Making a bootstrap see the offset charge of three capacitively coupled Josephson junctions

Superconducting islands 1, 2 and 3 and the ground, 0, are joined by the junctions 1–0 (area 0.5), 2–0 (area 0.5) and 3–0. A junction of the default area, 1, has capacitance C and Josephson energy 0.5, in units of e²/2C. A further capacitance C joins each of 1–2 and 2–3. H = 4(n − g)ᵀc⁻¹(n − g) + V, where c is the capacitance matrix in units of C, nⱼ = −i ∂/∂φⱼ counts Cooper pairs, with no cut-off, the offset charges are g = (0.4, 0.5, 0.5), and
  V = −0.25 cos φ₁ − 0.25 cos φ₂ − 0.5 cos φ₃.
Bound the ground energy E₀.

Bounds, including those on the charging energy, ε and the shift, are rounded outwards (lower ones down, upper ones up). Gaps and percentages come from the printed numbers.

Here c = [1.5, −1, 0; −1, 2.5, −1; 0, −1, 2], so the charging energy at g = 0 is 4n₁² + 4n₁n₂ + 2n₁n₃ + 3n₂² + 3n₂n₃ + 2.75n₃². With the offsets it is 4n₁² + 4n₁n₂ + 2n₁n₃ + 3n₂² + 3n₂n₃ + 2.75n₃² − 6.2n₁ − 6.1n₂ − 5.05n₃ + 4.0275. With uⱼ = exp(iφⱼ), n − g has the same commutators as n, so squares alone can't prove more than the ground energy at g = 0. But charges are integers, which makes each of these products P nonnegative:
  n₁(n₁ − 1), n₂(n₂ − 1), n₃(n₃ − 1), (n₁ + n₂)(n₁ + n₂ − 1), (n₁ + n₃)(n₁ + n₃ − 1), (n₂ + n₃ − 1)(n₂ + n₃ − 2), (n₁ − n₃)(n₁ − n₃ + 1), (n₁ − n₂)(n₁ − n₂ + 1), (n₂ − n₃)(n₂ − n₃ − 1), (n₁ + n₂ + n₃ − 1)(n₁ + n₂ + n₃ − 2)

Subtracting
  1.5n₁(n₁ − 1) + 0.5n₂(n₂ − 1) + 1.3n₃(n₃ − 1) + 0.4(n₁ + n₂ + n₃ − 1)(n₁ + n₂ + n₃ − 2)
leaves the charging energy 2.1n₁² + 3.2n₁n₂ + 1.2n₁n₃ + 2.1n₂² + 2.2n₂n₃ + 1.05n₃² − 3.5n₁ − 4.4n₂ − 2.55n₃ + 3.2275, which is at least 0.8669 for all real n. Its offset can only raise the energy, so E₀ ≥ 0.8669 + min ε, where ε is the local energy of any exp F under 2.1n₁² + 3.2n₁n₂ + 1.2n₁n₃ + 2.1n₂² + 2.2n₂n₃ + 1.05n₃² + V. Take
  F = 0.1 cos φ₁ + 0.09 cos φ₂ + 0.29 cos φ₃
  ∂₁F = −0.1 sin φ₁
  ∂₂F = −0.09 sin φ₂
  ∂₃F = −0.29 sin φ₃
  ε = (−25263 − 16000 cos φ₁ − 24400 cos φ₂ − 78200 cos φ₃ + 4200 cos 2φ₁ + 5760 cos(φ₁ + φ₂) + 6960 cos(φ₁ + φ₃) − 6960 cos(φ₁ − φ₃) − 5760 cos(φ₁ − φ₂) + 3402 cos 2φ₂ + 11484 cos(φ₂ + φ₃) − 11484 cos(φ₂ − φ₃) + 17661 cos 2φ₃)/400000
A sum of squares proves ε ≥ −0.35, so E₀ ≥ 0.5169. With more harmonics,
  F = 0.1 cos φ₁ + 0.09 cos φ₂ + 0.42 cos φ₃ − 0.01 cos(φ₂ + φ₃) + 0.06 cos(φ₂ − φ₃) − 0.02 cos 2φ₃
  ε = (−45773 − 16000 cos φ₁ − 20284 cos φ₂ − 17552 cos φ₃ + 4200 cos 2φ₁ + 5760 cos(φ₁ + φ₂) + 10080 cos(φ₁ + φ₃) − 10080 cos(φ₁ − φ₃) − 5760 cos(φ₁ − φ₂) + 3150 cos 2φ₂ − 4816 cos(φ₂ + φ₃) + 5824 cos(φ₂ − φ₃) + 3696 cos 2φ₃ − 880 cos(φ₁ + φ₂ + φ₃) + 2400 cos(φ₁ + φ₂ − φ₃) − 960 cos(φ₁ + 2φ₃) + 960 cos(φ₁ − 2φ₃) − 2400 cos(φ₁ − φ₂ + φ₃) + 880 cos(φ₁ − φ₂ − φ₃) − 1152 cos(2φ₂ + φ₃) + 2160 cos(2φ₂ − φ₃) − 5196 cos(φ₂ + 2φ₃) + 1080 cos(φ₂ − 2φ₃) − 7056 cos 3φ₃ + 107 cos(2φ₂ + 2φ₃) + 684 cos(2φ₂ − 2φ₃) + 344 cos(φ₂ + 3φ₃) + 48 cos(φ₂ − 3φ₃) + 336 cos 4φ₃)/400000
Now ε ≥ −0.26, so E₀ ≥ 0.6069. On the charge states (0, 0, 0), (0, 0, 1), (0, 1, −1), (0, 1, 0), (0, 1, 1), (1, 1, 0),
  H = [4.0275, −0.25, 0, −0.125, 0, 0; −0.25, 1.7275, 0, 0, −0.125, 0; 0, 0, 5.7275, −0.25, 0, 0; −0.125, 0, −0.25, 0.9275, −0.25, −0.125; 0, −0.125, 0, −0.25, 1.6275, 0; 0, 0, 0, −0.125, 0, 2.7275],
and the vector (0.04, 0.06, 0.05, 1, 0.32, 0.07) gives E₀ ≤ 0.822.

Level L imposes ⟨O†O⟩ ≥ 0 on products of up to L of V's exponentials, or up to L − 1 and one charge, and ⟨O†PO⟩ ≥ 0 on products of up to L − 1. The duals are checked exactly. The gap is the distance to the best upper bound, relative to the shift E₀(g) − E₀(0) ≈ 0.875.

L | free moments | lower bound without P | with P | gap | seconds
1 | 30 | −0.13 | 0.63 | 0.21 | 0.06
2 | 238 | −0.0636 | 0.8096 | 0.0025 | 3

A trial state with all |nⱼ| ≤ 9 gives E₀ ≤ 0.8118. At g = 0, the last bound without P and a similar trial state put E₀(0) in [−0.0636, −0.0631], so the shift lies in [0.8727, 0.8754]. At level 2 the heaviest term with P is about 1.5 O†PO, with P = n₁(n₁ − 1) and O ≈ 1 − 0.1u₃ + 0.1u₃⁻¹ + 0.1u₂⁻¹, rounded to tenths and without any smaller terms.

kept at level 2 (selected cases) | lower bound | part of the full gain
no P | −0.0636 | 0%
only ⟨P⟩ ≥ 0 | 0.7529 | 93.5%
only single islands' P | 0.7984 | 98.7%
only P = n₁(n₁ − 1) | 0.3598 | 48.5%
only P = n₂(n₂ − 1) | 0.3220 | 44.2%
only P = n₃(n₃ − 1) | 0.3308 | 45.2%
only P = (n₁ + n₂)(n₁ + n₂ − 1) | −0.0439 | 2.3%
only P = (n₁ + n₃)(n₁ + n₃ − 1) | −0.0526 | 1.3%
only P = (n₂ + n₃ − 1)(n₂ + n₃ − 2) | −0.0636 | 0%
only P = (n₁ + n₂ + n₃ − 1)(n₁ + n₂ + n₃ − 2) | 0.2255 | 33.1%
everything | 0.8096 | 100%

The last optimum without P has ⟨n⟩ = g, and its least ⟨P⟩ is ⟨n₂(n₂ − 1)⟩ = −0.25, which no integer charge allows.

As the first offset varies:

g₁ | E₀, from level 2 and a trial state
0 | [0.5679, 0.5722]
0.1 | [0.5385, 0.5406]
0.2 | [0.5556, 0.5575]
0.3 | [0.6461, 0.6481]